Order of two Bloch levels at Γ in a simple cubic lattice with space group Pn3̄

A particle in the infinite continuum has H = −∇² + V, with

V = −6 C₁ − 2 C₂
C₁ = cos x cos y cos z
C₂ = sin 3x cos 2y sin z + cyclic

Lengths are in units of a/2π and energies of (2πħ/a)²/2m, for a cube of side a. Reciprocal vectors G = (h, j, l) have integer entries, and |G|² = h² + j² + l².

At Bloch vector k = (0, 0, 0), sector A is odd under (x, y, z) → (−x, y + π, z + π) and (−y, −z, −x). Sector B is even under (x + π, −y, z + π), and odd under (−x, y + π, z + π) and (x + π, y + π, −z). Bound their lowest levels, E_A and E_B, and Δ = E_B − E_A. “+ cyclic” adds the two images, under x → y → z → x, of all the terms before it in its sum.

Bounds are rounded outwards (lower ones down, upper ones up), and each term in a sum's upper bound is rounded up. Percentages and bounds on Δ come from the printed numbers.

Term by term V ≥ −(6×1 + 2×3) = −12, and subdividing the cell proves V ≥ v = −6.38.

Sector A has symmetrized waves of kinetic energy 1, 3, 5, …, of which eight are needed.

function | kinetic energy t | mean square
f₁ = sin x + sin y + sin z | 1 | 3/2
f₂ = sin 2x cos y cos z + cyclic | 6 | 3/8
f₃ = cos 2x cos 2y sin z + cyclic | 9 | 3/8
f₄ = sin 3x sin y sin z + cyclic | 11 | 3/8
f₅ = sin(3x + 2y) + sin(3x − 2y) + cyclic | 13 | 3
f₆ = sin 3x cos 2y cos 2z + cyclic | 17 | 3/8
f₇ = sin 3x sin 3y sin z + cyclic | 19 | 3/8
f₈ = cos 4x cos 2y sin z + cyclic | 21 | 3/8

C₁f₁ = (1/2) f₂
C₂f₁ = (1/2) f₃ − (1/2) f₄ + (1/4) f₅ − (1/2) f₆ + (1/2) f₇ − (1/2) f₈
Vf₁ = −3 f₂ − f₃ + f₄ − 0.5 f₅ + f₆ − f₇ + f₈

So f₁ has energy θ = 1, and squared couplings (after normalization) w₂ = 3²/4 = 2.25, w₃ = 1²/4 = 0.25, w₄ = 1²/4 = 0.25, w₅ = 0.5²×2 = 0.5, w₆ = 1²/4 = 0.25, w₇ = 1²/4 = 0.25 and w₈ = 1²/4 = 0.25. W = V − v is nonnegative with mean 6.38 in f₁, so Cauchy–Schwarz gives W ≥ |Wf₁⟩⟨Wf₁|/⟨f₁, Wf₁⟩ (Aronszajn). This rank-one term lifts the lowest level of −∇² + v from −5.38 to at least E, for any E between that and the next level, −3.38, at which Σ w/(t + v − E) ≤ 6.38²/(E + 5.38) − 6.38. At E = −3.39 the left side is 2.25/3.01 + 0.25/6.01 + 0.25/8.01 + 0.5/10.01 + 0.25/14.01 + 0.25/16.01 + 0.25/18.01 ≤ 0.748 + 0.042 + 0.032 + 0.050 + 0.018 + 0.016 + 0.014 = 0.920 and the right is at least 14.074, so E_A ≥ −3.39. V averages −0.5 in f₂, so f₁ + u f₂ has energy (1 − 1.5 u + 1.375 u²)/(1 + 0.25 u²), and u = 0.61 gives E_A ≤ 0.55.

Sector B starts at t = 1, 2, 3, …, of which eight are needed.

function | t | mean square
g₁ = cos y | 1 | 1/2
g₂ = cos x cos z | 2 | 1/4
g₃ = cos x cos 2y cos z | 6 | 1/8
g₄ = sin x sin 2y cos 2z | 9 | 1/8
g₅ = sin 3x cos y sin z | 11 | 1/8
g₆ = cos 2x sin 2y sin 3z | 17 | 1/8
g₇ = sin 3x cos 3y sin z | 19 | 1/8
g₈ = sin x sin 4y cos 2z | 21 | 1/8

C₁g₁ = (1/2) g₂ + (1/2) g₃
C₂g₁ = (1/2) g₄ + (1/2) g₅ + (1/2) g₆ + (1/2) g₇ + (1/2) g₈
Vg₁ = −3 g₂ − 3 g₃ − g₄ − g₅ − g₆ − g₇ − g₈

Here θ = 1, and w₂ = 3²/2 = 4.5, w₃ = 3²/4 = 2.25, w₄ = 1²/4 = 0.25, w₅ = 1²/4 = 0.25, w₆ = 1²/4 = 0.25, w₇ = 1²/4 = 0.25 and w₈ = 1²/4 = 0.25. Now W has mean 6.38, and E = −4.5 lies between −5.38 and −4.38. The sum is 4.5/0.12 + 2.25/4.12 + 0.25/7.12 + 0.25/9.12 + 0.25/15.12 + 0.25/17.12 + 0.25/19.12 ≤ 37.500 + 0.547 + 0.036 + 0.028 + 0.017 + 0.015 + 0.014 = 38.157, against 6.38²/0.88 − 6.38 ≥ 39.875, so E_B ≥ −4.5. V averages 0 in g₂, so g₁ + u g₂ has energy (1 − 3 u + u²)/(1 + 0.5 u²), and u = 1.1 gives E_B ≤ −0.67.

So far −5.05 ≤ Δ ≤ 2.72, which leaves the order open. Now let P project on a sector's n functions of least kinetic energy, listed above or not. Ritz's upper bound ignores the rest. Schur's lower bound keeps the couplings to them, but lowers V to −6.38 among them. Aronszajn's lowers W = V + 6.38 ≥ 0 to WP(PWP)⁻¹PW, and also bounds the second level, which Temple's inequality needs.

sector | n | Ritz (upper) | Schur | Aronszajn | Temple | (upper − best lower)/splitting | time
A | 1 | 1.00 | −3.39 | −3.39 | no bound | 255% | 4 ms
A | 4 | 1.00 | −1.66 | −1.15 | −10.00 | 125% | 4 ms
A | 9 | 0.40 | 0.14 | 0.17 | −0.50 | 13% | 4 ms
A | 20 | 0.2559 | 0.2506 | 0.2508 | 0.2026 | 0.30% | 5 ms
A | 46 | 0.25204 | 0.25155 | 0.25156 | 0.24404 | 0.028% | 11 ms
A | 102 | 0.2516118 | 0.2516101 | 0.2516102 | 0.2515647 | 9.3×10⁻⁵% | 28 ms
B | 1 | 1.00 | −5.19 | −4.50 | no bound | 319% | 4 ms
B | 3 | −0.67 | −2.89 | −2.36 | no bound | 98% | 4 ms
B | 7 | −1.00 | −2.40 | −2.02 | −7.44 | 59% | 5 ms
B | 17 | −1.401 | −1.504 | −1.496 | −1.701 | 5.5% | 8 ms
B | 38 | −1.449 | −1.478 | −1.477 | −1.575 | 1.6% | 17 ms
B | 86 | −1.4702 | −1.4715 | −1.4715 | −1.4802 | 0.075% | 43 ms
B | 192 | −1.471274 | −1.471289 | −1.471289 | −1.471479 | 0.00087% | 0.1 s

Hence −1.7229008 ≤ Δ ≤ −1.7228842, and B is lower. Among all the levels at this k (uncertified), E_A is band 5 and E_B is shared by bands 2 to 4.

First-order perturbation theory gives Δ = 0, missing the splitting. Second order gives 1 − 2.25/5 − 0.25/8 − 0.25/10 − 0.5/12 − 0.25/16 − 0.25/18 − 0.25/20 ≈ 0.410 for A, which is provably too high, by about 9.2% of |Δ|. For B it gives 1 − 4.5/1 − 2.25/5 − 0.25/8 − 0.25/10 − 0.25/16 − 0.25/18 − 0.25/20 ≈ −4.048, which is provably too low, by about 150% of |Δ|.

Against E_B ≈ −1.471, at n = 7 the Ritz value, −1.002, is 0.469 too high and the Schur bound, −2.400, is 0.929 too low. The omitted part of the state has mean kinetic energy 7.3 and mean potential −1.7 (uncertified), where the bound assumes −6.38. Giving every omitted function the least of their kinetic energies, 6, makes the Schur bound −2.722, which multiplies its error by 1.3. Using the floor −12 instead makes the Schur bound −6.583, which multiplies its error by 5.5.